The anatomy of a DQG certificate for triplet MgGe, (6e, 8o)

The bond length is set to 2.60 Å. H is the Coulomb Hamiltonian of 6 electrons in the 8 natural orbitals of a ³A₂ CASSCF/def2-SVP solution, with 19 inner orbitals (10 a₁, 1 a₂, 4 b₁, 4 b₂) kept full. This finite model is defined by its integrals in double precision, and its lower bounds say nothing about the continuum.

Orbitals (C2v labels; main atomic weights; outer means beyond the valence shells):
1 (a₁): σ; Ge 4s 86%, Mg 3s 11%
2 (a₁): σ; Mg 3s 57%, Ge 4p 31%
3 (b₁), 4 (b₂): Ge 4pπ
5 (a₁): nonbonding σ; Ge 4p 53%, Mg 3p 23%
6 (b₁), 7 (b₂): partly outer π
8 (a₁): partly outer σ

The determinant Φ with occupations |22110000⟩ and unpaired spins up lies at −2274.5914 hartree. E is H's lowest triplet eigenvalue, in millihartree (mEh) from there, and −E will be called the correlation energy. Which spin and symmetry blocks of the D, Q and G conditions carry the lower bound, and which squares hold its slack?

Energy bounds are rounded outwards (lower ones down, upper ones up). The gaps and percentages that follow come from the printed numbers, except the channels' shares in Φ and Ψ, which are rounded to add up to 100%.

⟨H⟩ is linear in the one- and two-electron density matrices (the moments), so its minimum under conditions that every state obeys is a lower bound, here certified in interval arithmetic. The minimizing moments are called the optimum. With annihilators a, occupations n = a†a and their total N, ⟨B†B⟩ ≥ 0 for any linear combination B of monomials aa (D), a†a† (Q) or a†a (G). For aaa (T1) or a†aa (T2), the three-electron terms cancel in ⟨B†B + BB†⟩ ≥ 0. T2′ is ⟨B†B + CC†⟩ ≥ 0, where C is of type a†aa and B adds single annihilators to it. The moments are averaged over the triplet (Φ's and Ψ's below, too), and obey the sum rules ⟨S²⟩ = 2 and ⟨X(N − 6)⟩ = 0 for X = 1 or a†a. So the 6 electrons form 5 singlet and 10 triplet pairs, and the 10 holes 14 and 31. The singlet operators are P(p,q) = (a_p↑a_q↓ + a_q↑a_p↓)/√2, P(p,p) = a_p↑a_p↓ and C(p,q) = (a†_p↑a_q↑ + a†_p↓a_q↓)/√2, and the triplets are represented by R(p,q) = a_p↑a_q↑ and M(p,q) = a†_p↑a_q↓. Each condition thus splits into a singlet and a triplet channel, which are matrices with a row for each operator.

Full CI (384 ³A₂ functions) gives a state Ψ with the leading weights |22110000⟩ 0.816, |20112000⟩ 0.080, |21111000⟩ 0.059, |11111001⟩ 0.0057, |11120010⟩ 0.0039, |11210100⟩ 0.0039 and occupations 1.966, 1.743, 0.994, 0.994, 0.248, 0.019, 0.019, 0.016. Another triplet lies only about 42 mEh higher, so an optimum may resemble a mixture of states more than Ψ. Ψ proves E ≤ −65.976 and is numerically exact, so a lower bound's gap to that is its own slack. DQG gives E ≥ −90.9 in 0.09 s, a gap of 24.924 mEh, or 38% of the correlation energy.

The multipliers found write H − L = Σ w B†B, with L the bound and w ≥ 0 in mEh, up to the sum rules and the spin average. So in Φ the squares add up to −L = 90.9 mEh. These are the largest, with the leading terms of each normalized B (all such details are uncertified).
block | terms of B that annihilate Φ | its other terms | w | ⟨B†B⟩ in Φ | product
G singlet A₁ | 0.40 C(1,2) − 0.40 C(5,8) − 0.37 C(3,6) + … | −0.14 C(5,2) − 0.13 C(2,2) − 0.11 C(6,3) + 0.11 C(7,4) + 0.09 C(1,1) + … | 694 | 0.039 | 27.1
G singlet A₁ | 0.52 C(2,5) + 0.47 C(2,8) − 0.42 C(1,5) + … | 0.29 C(2,2) + 0.19 C(5,2) − 0.17 C(1,1) − 0.13 C(3,3) − 0.13 C(4,4) + … | 228 | 0.048 | 10.9
G singlet B₁ | 0.59 C(1,3) − 0.54 C(2,6) − 0.41 C(3,8) + … | 0.14 C(3,1) − 0.08 C(6,2) − 0.07 C(8,3) + … | 336 | 0.018 | 6.05
G singlet B₂ | 0.59 C(1,4) + 0.54 C(2,7) − 0.41 C(4,8) + … | 0.14 C(4,1) + 0.08 C(7,2) − 0.07 C(8,4) + … | 336 | 0.018 | 6.05
That is 55% of the sum.

In Ψ they add up to the gap, and the bound would be exact if every B annihilated Ψ. These are the largest there.
block | terms of B that annihilate Φ | its other terms | w | ⟨B†B⟩ in Ψ | product
G singlet A₁ | 0.40 C(1,2) − 0.40 C(5,8) − 0.37 C(3,6) + … | −0.14 C(5,2) − 0.13 C(2,2) − 0.11 C(6,3) + 0.11 C(7,4) + 0.09 C(1,1) + … | 694 | 0.0031 | 2.15
G triplet A₁ | 0.58 M(1,2) + 0.39 M(1,1) − 0.29 M(3,6) + … | 0.06 M(5,2) − 0.03 M(3,3) − 0.03 M(4,4) + 0.01 M(5,1) | 224 | 0.0084 | 1.88
G triplet A₁ | 0.62 M(1,1) − 0.41 M(1,2) + 0.41 M(2,2) + … | −0.01 M(5,2) + 0.01 M(6,3) − 0.01 M(7,4) + 0.01 M(3,3) + 0.01 M(4,4) + … | 141 | 0.012 | 1.69
G singlet B₁ | 0.59 C(1,3) − 0.54 C(2,6) − 0.41 C(3,8) + … | 0.14 C(3,1) − 0.08 C(6,2) − 0.07 C(8,3) + … | 336 | 0.0045 | 1.51
That is 29% of the sum.

Each channel's share of those two sums, over all its squares before rounding, and the bound without it:
channel | rows | in Φ | in Ψ | E ≥ without it | factor on the gap
D singlet | 36 | 18% | 17% | −107.2 | ×1.65
D triplet | 28 | < 1% | 6% | −94.6 | ×1.15
Q singlet | 36 | 9% | 6% | −98.0 | ×1.28
Q triplet | 28 | < 1% | < 1% | −90.9 | ×1.00
G singlet | 64 | 61% | 38% | −295 | ×9.19
G triplet | 64 | 12% | 33% | −106.7 | ×1.63

Without the G singlet, the optimum violates G, for example on orbitals 1 [σ] and 4 [Ge 4pπ]. Take B₁ = a†₁↑a₄↑ and B₂ = a†₁↓a₄↓.
rounded mean of | Ψ | optimum
B₁†B₁ = (1−n₁↑)n₄↑ = n₄↑ − n₁↑n₄↑ | 0.008 | −0.007
B₂†B₂ = (1−n₁↓)n₄↓ = n₄↓ − n₁↓n₄↓ | 0.008 | −0.007
B₁†B₂ = a†₄↑a₁↑a†₁↓a₄↓ = −a†₁↓a†₄↑a₄↓a₁↑ | −0.001 | −0.049
The last column's −0.007 for B₁ is already impossible, and the cross term makes it worse. For B = B₁ + B₂, ⟨B†B⟩ = −0.007 − 0.007 − 2×0.049 = −0.112, against 0.014 in Ψ.

Without the D singlet, the optimum violates D, for example on orbital 3 [Ge 4pπ]. For B = a₃↓a₃↑, B†B = n₃↑n₃↓ has the mean 0.005 in Ψ, but −0.027 in that optimum.

Without the G triplet, the optimum violates G, for example on orbital 1 [σ]. For B = a†₁↑a₁↓, B†B = (1−n₁↑)n₁↓ = n₁↓ − n₁↑n₁↓ has the mean 0.013 in Ψ, but −0.030 in that optimum.

Without the Q singlet, the optimum violates Q, for example on orbitals 1 [σ] and 4 [Ge 4pπ]. Take B₁ = a†₄↑a†₄↓ and B₂ = a†₁↑a†₁↓.
rounded mean of | Ψ | optimum
B₁†B₁ = (1−n₄↑)(1−n₄↓) = 1 − n₄↑ − n₄↓ + n₄↑n₄↓ | 0.010 | 0.052
B₂†B₂ = (1−n₁↑)(1−n₁↓) = 1 − n₁↑ − n₁↓ + n₁↑n₁↓ | 0.003 | 0.026
B₁†B₂ = a₄↓a₄↑a†₁↑a†₁↓ = a†₁↑a†₁↓a₄↓a₄↑ | 0.000 | −0.086
In the last column the cross term's size exceeds the Cauchy–Schwarz limit √(0.052×0.026) = 0.037. For B = B₁ + B₂, ⟨B†B⟩ = 0.052 + 0.026 − 2×0.086 = −0.094, against 0.013 in Ψ.

Without the D triplet, the optimum violates D, for example on orbitals 4 [Ge 4pπ] and 7 [partly outer π]. For B = a₇↑a₄↑, B†B = n₄↑n₇↑ has the mean 0.003 in Ψ, but −0.008 in that optimum.

Dropping a single symmetry block of G gives these lower bounds, and factors on the gap.
symmetry | rows | singlet | triplet
A₁ | 24 | −252.1 (×7.47) | −104.7 (×1.55)
A₂ | 8 | −92.5 (×1.06) | −90.9 (×1.00)
B₁ | 16 | −108.6 (×1.71) | −92.5 (×1.06)
B₂ | 16 | −108.6 (×1.71) | −92.5 (×1.06)

Adding three-index channels to DQG, one at a time:
added | rows | E ≥ | gap closed | seconds
T1 doublet | 168 | −82.99 | 32% | 0.2
T1 quartet | 56 | −90.7 | 0.8% | 0.1
T2′ doublet | 520 | −67.645 | 93% | 1.0
T2′ quartet | 224 | −82.96 | 32% | 0.2
all four | 968 | −67.640 | 93% | 1.3